Classical Heisenberg spins on the square-octagon lattice, with J₁, J₂, J₃, J₄ and J₆′

The infinite square-octagon lattice consists of the integer points (x, y) with exactly one coordinate divisible by 3, with metric R² = x² + y². Each site has a classical unit vector S in three dimensions, and H = Σ J Sᵢ·Sⱼ, counting each pair once, with couplings labelled by symmetry class.

class | R² | example | pairs per site
1 | 1 | (1,0) to (2,0) | 1/2
2 | 2 | (1,0) to (0,1) | 1
3 | 4 | (−1,0) to (1,0) | 1/2
4 | 5 | (2,0) to (0,1) | 2
6′ | 9 | (0,1) to (3,1) | 1

Bound the ground-state energy per site, E₀, for (J₁, J₂, J₃, J₄, J₆′) = (8, 3, 1, 1, −1), (−8, −4, 1, 1, 1), (4, 1, −2, 1, 2) and (−6, −2, 4, 3, 3).

Decimal bounds are rounded outwards (lower ones down, upper ones up). The field that saturates the spins is rounded up, and gaps come from the printed bounds.

The Luttinger–Tisza method relaxes |S| = 1 on every site to ⟨|S|²⟩ = 1 on average. The energy is then a quadratic form in Fourier modes, so E₀ ≥ min λ(k), where λ is the lowest eigenvalue of Λ = ½ Σ J e^(ik·r), summed over the separations r from one sublattice to another. Here k·r = ux + vy, and the sublattices are those of (0,1), (1,0), (0,2) and (2,0). The nonzero upper entries are
Λ₁₁ = Λ₃₃ = J₆′ cos 3u
Λ₁₂ = (1/2)J₂ e^(i(u−v)) + (1/2)J₄(e^(i(u+2v)) + e^(i(−2u−v)))
Λ₁₃ = (1/2)J₁ e^(iv) + (1/2)J₃ e^(−2iv)
Λ₁₄ = Λ₂₃ = (1/2)J₂ e^(i(−u−v)) + (1/2)J₄(e^(i(2u−v)) + e^(i(−u+2v)))
Λ₂₂ = Λ₄₄ = J₆′ cos 3v
Λ₂₄ = (1/2)J₁ e^(iu) + (1/2)J₃ e^(−2iu)
Λ₃₄ = (1/2)J₂ e^(i(−u+v)) + (1/2)J₄(e^(i(2u+v)) + e^(i(−u−2v)))

Symmetric points of the zone, with some exact eigenvalues, are:
k₁ = (0°, 0°): (J₁ − 2J₂ + J₃ − 4J₄ + 2J₆′)/2, (2J₆′ − J₁ − J₃)/2 (×2), (J₁ + 2J₂ + J₃ + 4J₄ + 2J₆′)/2
k₂ = (60°, 0°): (−J₁ − J₃ − 2J₆′)/2, (J₁ − J₃ + 2J₆′)/2, and two more
k₃ = (60°, 60°): (2J₂ + J₃ − J₁ − 4J₄ − 2J₆′)/2, (J₁ − J₃ − 2J₆′)/2 (×2), (J₃ + 4J₄ − J₁ − 2J₂ − 2J₆′)/2

For (8, 3, 1, 1, −1), in terms of each class's mean C = ⟨Sᵢ·Sⱼ⟩, the energy per site is E = 4C₁ + 3C₂ + (1/2)C₃ + 2C₄ − C₆′ ≥ −21/2. A squared sum of the spins a, b, c, … of a cluster is never negative, and averaging it over the cluster's symmetry images constrains these means. Brackets give the classes of its pairs. Elaborate squares can do better than simple ones, but are listed only where they match the best bound from λ.
On the 4-site cluster a (0,−1), b (1,0), c (2,0), d (0,1) [bc in class 1; ab, bd in 2; ad in 3; ac, cd in 4], L₁ = ⟨|a + 2b + c + d|²⟩ = 7 + 4C₁ + 8C₂ + 2C₃ + 4C₄ ≥ 0.
On the triangle a (1,0), b (2,0), c (0,1) [ab in 1; ac in 2; bc in 4], L₂ = ⟨|a + b + c|²⟩ = 3 + 2C₁ + 2C₂ + 2C₄ ≥ 0. So E + 25/4 = (1/4)L₁ + (1/2)L₂ + 2(1 + C₁) + (1 − C₆′) ≥ 0.
In floating point, λ = −11/2, −5.3310, −7/2 at the symmetric points. The least found is −5.5033, at k = (12.1°, 0°). A grid of N steps along each reciprocal period misses at most B(2π/N)²/8, where B sums bounds on Λ's second derivatives in those phases. With B = 34/9, the grids N = 8, 64, 8192 (refined only where needed, in interval arithmetic) have the least λ = −5.5025, −5.5033, −5.5033, and so prove E₀ ≥ −5.80, −5.5079, −5.5034, in 0.2 s.
Collinear spins at azimuth k·r + φ on the site at r (one φ for each sublattice), with k = (0°, 0°), φ = (0°, 180°, 180°, 0°), all at polar angle 90° (as whenever none is given), have C = (−1, 0, −1, 0, 1) and E = −11/2. Noncoplanar spins with k = (12.1°, 0°), φ = (0°, 97.7°, 0°, −97.7°) and polar angles (6.7°, 90°, 173.3°, 90°) have C = (−0.98556, −0.03952, −0.87164, −0.00319, 0.99868) and E ≤ −5.5016. So −5.5034 ≤ E₀ ≤ −5.5016. Relative to the size of the upper bound, the gaps were 91% (bonds), 14% (squares) and 0.033% (Luttinger–Tisza). The lower bound used only ⟨|S|²⟩ = 1, so it holds for every mode. The uniform mode has eigenvalue 17/2, so at magnetization M, E ≥ −5.5034 + 14.0034M², and a field h ≥ 28.01, which adds −hM, saturates the spins.

For (−8, −4, 1, 1, 1), E = −4C₁ − 4C₂ + (1/2)C₃ + 2C₄ + C₆′ ≥ −23/2.
On (1,0), (0,1), (3,1) [ab in 2; ac in 4; bc in 6′], L₃ = ⟨|b + c − a|²⟩ = 3 − 2C₂ − 2C₄ + 2C₆′ ≥ 0.
On the sites of L₁, L₄ = ⟨|a − 2b + c + d|²⟩ = 7 − 4C₁ − 8C₂ + 2C₃ + 4C₄ ≥ 0.
On the sites of L₂, L₅ = ⟨|b + c − a|²⟩ = 3 − 2C₁ − 2C₂ + 2C₄ ≥ 0. So E + 27/4 = (1/4)L₃ + (1/4)L₄ + (3/4)L₅ + (3/2)(1 − C₁) + (1/2)(1 + C₆′) ≥ 0.
Here λ = −9/2, −5.9031, −11/2 at the symmetric points. The least found is −5.9031, at k₂. With B = 4, the grids N = 8, 64, 8192 each have the least λ = −5.9031, and so prove E₀ ≥ −6.22, −5.9080, −5.9032, in 0.1 s.
Coplanar spins with k = (44.5°, 44.5°), φ = (0°, 0°, −15.5°, −15.5°) have C = (0.874620, 0.374810, −0.250380, 0.093133, −0.688355) and E ≤ −5.6249. Coplanar spins, optimized in the 16-site cell with periods (6,0), (0,6) (directions not listed), have C = (0.78084, 0.62473, 1, 0, −0.78084) and E ≤ −5.9031. So −5.9032 ≤ E₀ ≤ −5.9031. The gaps were 95% (bonds), 14% (squares) and 0.0017% (Luttinger–Tisza, all from the grid and rounding).

For (4, 1, −2, 1, 2), E = 2C₁ + C₂ − C₃ + 2C₄ + 2C₆′ ≥ −8.
On the sites of L₃, ⟨|a + b + 2c|²⟩ = 6 + 2C₂ + 4C₄ + 4C₆′, so L₆ = 3 + C₂ + 2C₄ + 2C₆′ ≥ 0. So E + 6 = L₆ + 2(1 + C₁) + (1 − C₃) ≥ 0.
Here λ = 0, −3, −6 at the symmetric points. The least found is −6, at k₃.
Collinear spins with k = (60°, 60°), φ = (0°, 0°, 120°, 120°) have C = (−1, 1, 1, −1, −1) and E = −6. So E₀ = −6. The gaps were 33% (bonds) and 0 (squares).

For (−6, −2, 4, 3, 3), E = −3C₁ − 2C₂ + 2C₃ + 6C₄ + 3C₆′ ≥ −16.
On the square a (0,−1), b (−1,0), c (1,0), d (0,1) [ab, ac, bd, cd in 2; ad, bc in 3], ⟨|b + c − a − d|²⟩ = 4 − 8C₂ + 4C₃, so L₇ = 1 − 2C₂ + C₃ ≥ 0.
On a (1,0), b (2,0), c (3,1), d (0,2), e (1,3) [ab in 1; bc, de in 2; ac, ad in 4; bd, ce in a further class 5, with R² = 8; ae in 6′; be, cd in a further class 7, with R² = 10], ⟨|2a − b + c + d + e|²⟩ = 8 − 4C₁ + 8C₄ + 4C₆′, so L₈ = 2 − C₁ + 2C₄ + C₆′ ≥ 0. So E + 8 = L₇ + 3L₈ + (1 + C₃) ≥ 0.
Here λ = −2, −4.3246, −8 at the symmetric points. The least found is −8, at k₃.
Collinear spins with k = (60°, 60°), φ = (0°, 180°, −60°, 120°) have C = (1, 0, −1, 0, −1) and E = −8. So E₀ = −8. The gaps were 100% (bonds) and 0 (squares).